Testing the textbook uncertainty estimate for a Coulomb-plus-linear potential in three dimensions

(a) A particle in three dimensions has H = −∇² + V with V = 2r − 1/r (ħ²/2m = 1). E₀ is its lowest energy with angular momentum ℓ = 1. The kinetic energy here is at least (25/4)/⟨r²⟩. Let C be the minimum over s > 0 of F = 25/(4s²) + V(s). Prove or refute the claim E₀ ≥ C.
(b) As in (a), with V = 2r − 6/r.
(c) As in (a), with V = 2r − 10/r.

Bounds, including those on C, are rounded outwards (lower ones down, upper ones up). Gaps and percentages come from the rounded numbers as printed.

(a) Writing ψ = rYf(r), with Y a spherical harmonic, makes f a radial function in 5 dimensions, with ∇²f = f″ + 4f′/r and weight r⁴.

Jensen's inequality would settle it if V were convex in r², but 2r and −1/r are concave in it. Here F = 2s − 1/s + 25/(4s²), and
  s²(F − 139/28) = 2s³ − 139s²/28 − s + 25/4 = (s − 7/4)²(2s + 57/28) + 1/64 ≥ 0
while F(5/3) = 10/3 − 3/5 + 9/4 = 299/60 < 4.984. So C is at most that, and at least 139/28 > 4.964.

The state f = e^(−a²r²/2) has ⟨rⁿ⁺²⟩/⟨rⁿ⟩ = (n + 5)/(2a²) and ⟨r⟩ = 8/(3√π·a), and kinetic energy 5a²/2. So ⟨H⟩ = 5a²/2 + 16/(3√π·a) − 4a/(3√π), which has a minimum near a = 0.898, and a = 7/8 gives E₀ ≤ 245/128 + 128/(21√π) − 7/(6√π) < 4.695. That is less than C, so the claim is false.

A valid lower bound. For real W(r), integrating ‖f′ + Wf‖² by parts gives H = A†A + U, with A = d/dr + W and U = V + div W − W², where div W = W′ + 4W/r (it is enough to treat f that vanish near r = 0). As A†A ≥ 0, E₀ ≥ inf U, and a number lies under U if the difference can be written with no negative term. With W = a, U = 2r − a² + (4a − 1)/r, and inf U is largest near a = 1.35. For W = 3/2,
  div W = 6/r and W² = 9/4
  U = 2r − 9/4 + 5/r
  r(U − 309/76) = 2r² − 120r/19 + 5 = 2(r − 30/19)² + 5/361 ≥ 0
so E₀ ≥ 309/76 > 4.065.

So 4.065 ≤ E₀ ≤ 4.695, a gap of 31% of the kinetic energy (2.02). Numerically (uncertified) E₀ ≈ 4.6672. On the same scale the lower bound misses it by 30%, and the upper by 1.4%. C ≈ 4.9694 lies above the numerical E₀ by 15% of that scale.

(b) Jensen's inequality would settle it if V were convex in r², but 2r and −6/r are concave in it. Here F = 2s − 6/s + 25/(4s²), and
  s²(F − 5/3) = 2s³ − 5s²/3 − 6s + 25/4 = (s − 4/3)²(2s + 29/9) + (4/9)(s − 13/12)² ≥ 0
while F(4/3) = 8/3 − 9/2 + 225/64 = 323/192 < 1.69. So C is at most that, and at least 5/3 > 1.66.

The state f = e^(−ar) has ⟨rⁿ⁺¹⟩/⟨rⁿ⟩ = (n + 5)/(2a), and kinetic energy a². So ⟨H⟩ = a² + 5/a − 3a, which has a minimum near a = 2.08, and a = 2 gives E₀ ≤ 4 + 5/2 − 6 = 1/2 = 0.5. That is less than C, so the claim is false.

A valid lower bound. With W = a, U = 2r − a² + (4a − 6)/r, and inf U is largest near a = 2.00. For W = 2,
  div W = 8/r and W² = 4
  U = 2r − 4 + 2/r
  rU = 2r² − 4r + 2 = 2(r − 1)² ≥ 0
so E₀ ≥ 0.

So 0.00 ≤ E₀ ≤ 0.50, a gap of 12% of the kinetic energy (4.25). Numerically (uncertified) E₀ ≈ 0.440. On the same scale the lower bound misses it by 10%, and the upper by 1.4%. C ≈ 1.682 lies above the numerical E₀ by 29% of that scale.

(c) Jensen's inequality would settle it if V were convex in r², but 2r and −10/r are concave in it. Here F = 2s − 10/s + 25/(4s²), and
  s²(F + 44/25) = 2s³ + 44s²/25 − 10s + 25/4 = 2s(s − 1)² + (144/25)(s − 25/24)² ≥ 0
while F(1) = 2 − 10 + 25/4 = −7/4 = −1.75. So C is at most that, and at least −44/25 = −1.76.

The state f = e^(−ar) has ⟨rⁿ⁺¹⟩/⟨rⁿ⟩ = (n + 5)/(2a), and kinetic energy a². So ⟨H⟩ = a² + 5/a − 5a, which has a minimum near a = 2.82, and a = 3 gives E₀ ≤ 9 + 5/3 − 15 = −13/3 < −4.33. That is less than C, so the claim is false.

A valid lower bound. With W = a, U = 2r − a² + (4a − 10)/r, and inf U is largest near a = 2.76. For W = 11/4,
  div W = 11/r and W² = 121/16
  U = 2r − 121/16 + 1/r
  r(U + 19/4) = 2r² − 45r/16 + 1 = 2(r − 45/64)² + 23/2048 ≥ 0
so E₀ ≥ −19/4 = −4.75.

So −4.75 ≤ E₀ ≤ −4.33, a gap of 5.3% of the kinetic energy (7.89). Numerically (uncertified) E₀ ≈ −4.392. On the same scale the lower bound misses it by 4.5%, and the upper by 0.79%. C ≈ −1.758 lies above the numerical E₀ by 33% of that scale.